Squares of differential operators for a quartic dispersion

(a) On the line, with p = −i d/dx, let H = p⁴ + 3px²p − (1/2)p² + 3x⁴ + 4x². Enclose E₀, the infimum of ⟨H⟩.
(b) As in (a), with H = p⁴ + 3px²p − (1/2)p² + 4x⁴ + 4x².
(c) As in (a), with H = p⁴ + 3px²p − (1/2)p² + 6x⁴ + 4x².

Bounds are rounded outwards (lower ones down, upper ones up). Gaps and percentages come from the rounded numbers as printed.

(a) H is real, so take ψ real. Products are reduced by parts: ∫fψψ′ = −½∫f′ψ², ∫fψ′ψ″ = −½∫f′ψ′² and ∫fψψ″ = ∫(½f″ψ² − fψ′²).

The squares
  ‖ψ″ − (3/2)x²ψ + (4/3)ψ‖² = ⟨p⁴ + 3px²p − (8/3)p² + (9/4)x⁴ − 4x² − 11/9⟩
  (3/4)‖x²ψ − (4/9)ψ‖² = ⟨(3/4)x⁴ − (2/3)x² + 4/27⟩
  (13/6)‖ψ′ + 2xψ‖² = ⟨(13/6)p² + (26/3)x² − 13/3⟩
add up to ⟨H − 146/27⟩, so E₀ ≥ 146/27 > 5.4074.

Mixing xψ′ into the squares does better:
  ‖ψ″ + (173/100)x²ψ + (127/50)xψ′ + (149/100)ψ‖² = ⟨p⁴ + (7479/2500)px²p − (138/25)p² + (29929/10000)x⁴ − (5017/625)x² + 3791/2000⟩
  (71/10000)‖x²ψ + (58/71)xψ′ − (77/71)ψ‖² = ⟨(841/177500)px²p + (71/10000)x⁴ − (41/1250)x² + 2079/142000⟩
  (13/3550)‖xψ′ + (6/13)ψ‖² = ⟨(13/3550)px²p − 21/23075⟩
  (251/50)‖ψ′ + (389/251)xψ‖² = ⟨(251/50)p² + (151321/12550)x² − 389/50⟩
  (16/6275)‖xψ‖² = ⟨(16/6275)x²⟩
These add up to ⟨H − 1908/325⟩, so E₀ ≥ 1908/325 > 5.8707.

The state e^(−3x²/4) has ⟨p⁴⟩ = 27/16, ⟨px²p⟩ = 3/4, ⟨p²⟩ = 3/4, ⟨x⁴⟩ = 1/3 and ⟨x²⟩ = 1/3, so E₀ ≤ 27/16 + 9/4 − 3/8 + 1 + 4/3 = 283/48 < 5.8959.

So 5.8707 ≤ E₀ ≤ 5.8959, a gap of 0.57% of the height above the least value of H's Weyl symbol (4.45). Numerically (uncertified) E₀ ≈ 5.88680. On the same scale the lower bounds 5.4074 and 5.8707 miss it by 11% and 0.36%, and the upper by 0.20%.

(b) The squares
  ‖ψ″ − (3/2)x²ψ + (11/8)ψ‖² = ⟨p⁴ + 3px²p − (11/4)p² + (9/4)x⁴ − (33/8)x² − 71/64⟩
  (7/4)‖x²ψ − (1/4)ψ‖² = ⟨(7/4)x⁴ − (7/8)x² + 7/64⟩
  (9/4)‖ψ′ + 2xψ‖² = ⟨(9/4)p² + 9x² − 9/2⟩
add up to ⟨H − 11/2⟩, so E₀ ≥ 11/2 = 5.5.

Mixing xψ′ into the squares does better:
  ‖ψ″ + 2x²ψ + (21/8)xψ′ + (3/2)ψ‖² = ⟨p⁴ + (185/64)px²p − (45/8)p² + 4x⁴ − (39/4)x² + 37/16⟩
  (7/64)‖xψ′ + (4/7)ψ‖² = ⟨(7/64)px²p − 3/112⟩
  (41/8)‖ψ′ + (67/41)xψ‖² = ⟨(41/8)p² + (4489/328)x² − 67/8⟩
  (21/328)‖xψ‖² = ⟨(21/328)x²⟩
These add up to ⟨H − 341/56⟩, so E₀ ≥ 341/56 > 6.089.

The state e^(−3x²/4) has ⟨p⁴⟩ = 27/16, ⟨px²p⟩ = 3/4, ⟨p²⟩ = 3/4, ⟨x⁴⟩ = 1/3 and ⟨x²⟩ = 1/3, so E₀ ≤ 27/16 + 9/4 − 3/8 + 4/3 + 4/3 = 299/48 < 6.230.

So 6.089 ≤ E₀ ≤ 6.230, a gap of 3.0% of the height above the least value of H's Weyl symbol (4.74). Numerically (uncertified) E₀ ≈ 6.1785. On the same scale the lower bounds 5.500 and 6.089 miss it by 14% and 1.9%, and the upper by 1.1%.

(c) The squares
  ‖ψ″ − (3/2)x²ψ + (3/2)ψ‖² = ⟨p⁴ + 3px²p − 3p² + (9/4)x⁴ − (9/2)x² − 3/4⟩
  (15/4)‖x²ψ − (1/5)ψ‖² = ⟨(15/4)x⁴ − (3/2)x² + 3/20⟩
  (5/2)‖ψ′ + 2xψ‖² = ⟨(5/2)p² + 10x² − 5⟩
add up to ⟨H − 28/5⟩, so E₀ ≥ 28/5 = 5.6.

Mixing xψ′ into the squares does better:
  ‖ψ″ + (7/3)x²ψ + (8/3)xψ′ + (5/3)ψ‖² = ⟨p⁴ + (22/9)px²p − 6p² + (49/9)x⁴ − (98/9)x² + 3⟩
  (5/9)‖x²ψ + (4/5)xψ′ + (1/5)ψ‖² = ⟨(16/45)px²p + (5/9)x⁴ − (10/9)x² − 1/15⟩
  (1/5)‖xψ′ + (2/3)ψ‖² = ⟨(1/5)px²p − 2/45⟩
  (11/2)‖ψ′ + (56/33)xψ‖² = ⟨(11/2)p² + (1568/99)x² − 28/3⟩
  (16/99)‖xψ‖² = ⟨(16/99)x²⟩
These add up to ⟨H − 58/9⟩, so E₀ ≥ 58/9 > 6.444.

The state e^(−5x²/6) has ⟨p⁴⟩ = 25/12, ⟨px²p⟩ = 3/4, ⟨p²⟩ = 5/6, ⟨x⁴⟩ = 27/100 and ⟨x²⟩ = 3/10, so E₀ ≤ 25/12 + 9/4 − 5/12 + 81/50 + 6/5 = 2021/300 < 6.737.

So 6.444 ≤ E₀ ≤ 6.737, a gap of 5.6% of the height above the least value of H's Weyl symbol (5.25). Numerically (uncertified) E₀ ≈ 6.6883. On the same scale the lower bounds 5.600 and 6.444 miss it by 21% and 4.7%, and the upper by 0.93%.